Exactly solvable pieces for the SU(4) Heisenberg model on the body-centred cubic lattice

SU(4) spins, each with four colours, sit on the infinite body-centred cubic lattice. Its 3D cell has one site (A), and A(1,0,0) is A shifted by (1,0,0) cells. Each cell's four bonds are equivalent, with J = 1: A–A(1,0,0), A–A(0,1,0), A–A(0,0,1), A–A(1,1,1).
H = Σ J Pᵢⱼ counts each bond once, and Pᵢⱼ swaps two sites' colours. Bound the ground-state energy per site, e.

Let p be the mean of ⟨P⟩ over the bonds. There are 4 bonds per site, so e = 4p. An operator inequality on a small piece, averaged over its symmetry copies, constrains p in any state. Minimizing e under such constraints gives a lower bound. A piece's sites are numbered as listed. The sum C of all swaps within a set equals Σ (column − row) over the boxes of its Young diagram, which has at most four rows, and subsets' diagrams combine by the Littlewood–Richardson rule. Diagrams are given by row lengths, in the order of the C terms.

Single bonds allow −1 ≤ p ≤ 1, so e ≥ −4, with the optimum p = −1.

Stars.
(a) On the eight-arm star {A, A(1,0,0), A(−1,0,0), A(0,1,0), A(0,−1,0), A(0,0,1), A(0,0,−1), A(1,1,1), A(−1,−1,−1)}, P₁₂+P₁₃+P₁₄+P₁₅+P₁₆+P₁₇+P₁₈+P₁₉ = C(1…9) − C(2…9) has minimum −3, at [3,3,2,1] [3,3,2] (C = −3, 0), [4,2,2,1] [4,2,2] (C = −1, 2), [4,3,1,1] [4,3,1] (C = 1, 4) and others, and next −2. Its eight bonds give 8p ≥ −3, which the last optimum's −8 violates.
By (a), e = (1/2)(8p) ≥ −3/2, now at p = −3/8.

Complete multipartite pieces.
(b) On the complete bipartite graph of 2 + 4 sites {A, A(1,1,0), A(1,0,0), A(0,1,0), A(0,0,−1), A(1,1,1)}, P₁₃+P₁₄+P₁₅+P₁₆+P₂₃+P₂₄+P₂₅+P₂₆ = C(1…6) − C(3…6) − C(1,2) has minimum −4, at [2,2,1,1] [2,2] [1,1] (C = −5, 0, −1), [3,1³] [3,1] [1,1] (C = −3, 2, −1), [2,2,1,1] [2,1,1] [2] (C = −5, −2, 1) and others, and next −3. Its eight bonds give 8p ≥ −4, which the last optimum's −3 satisfies.
They gain nothing, as p = −3/8 still satisfies the one inequality kept for these pieces.

Trial states give upper bounds.
A group of n sites, antisymmetrized in n colours, has P = −1 inside. Between groups of n and m sites with s colours in common, ⟨P⟩ = s/(nm).
Colour {A, A(0,0,−1)} with 1,2 and {A(0,0,1), A(−1,0,1)} with 3,4, and repeat by (1,2,1), (1,1,−1) and (1,0,1). Then p = (2 × (−1) + 12 × 0 + 2 × 1/2)/16 = −1/16, so e ≤ −1/4 = −0.25.
Colour {A, A(0,−1,0), A(0,0,1), A(0,−1,1)} with 1,2,3,4, and repeat by (1,2,1), (1,0,1) and (1,0,−1). Then p = (4 × (−1) + 12 × 1/4)/16 = −1/16, so e ≤ −1/4 = −0.25.
Random colours have e = 1, and the first state gains 5/4 on that.

Each row keeps the pieces above it, except in the last column. Gaps run from the exact fractions above to the −1/4 of the first state, relative to that gain.
pieces added | inequalities kept for these pieces (the strongest for each left side) | e ≥ | gap | e ≥ from these and single bonds
single bonds | 2 | −4.0000 | 300% | −4.0000
stars | 1 | −1.5000 | 100% | −1.5000
complete multipartite pieces | 1 | −1.5000 | 100% | −2.0000
The last column also rests on:
  for complete multipartite pieces, e = (1/2)(8p) ≥ −2

So −1.5000 ≤ e ≤ −0.2500.

With unweighted pieces alone, the bound depends on the number of colours as follows:
colours | inequalities that decide | e ≥
2 | 8p ≥ −1 (eight-arm star) | −1/2
3 | 8p ≥ −2 (eight-arm star) | −1
4 | 8p ≥ −3 (eight-arm star) | −3/2
5 | 8p ≥ −4 (eight-arm star) | −2
6 | 8p ≥ −5 (eight-arm star) | −5/2
8 | 8p ≥ −7 (eight-arm star) | −7/2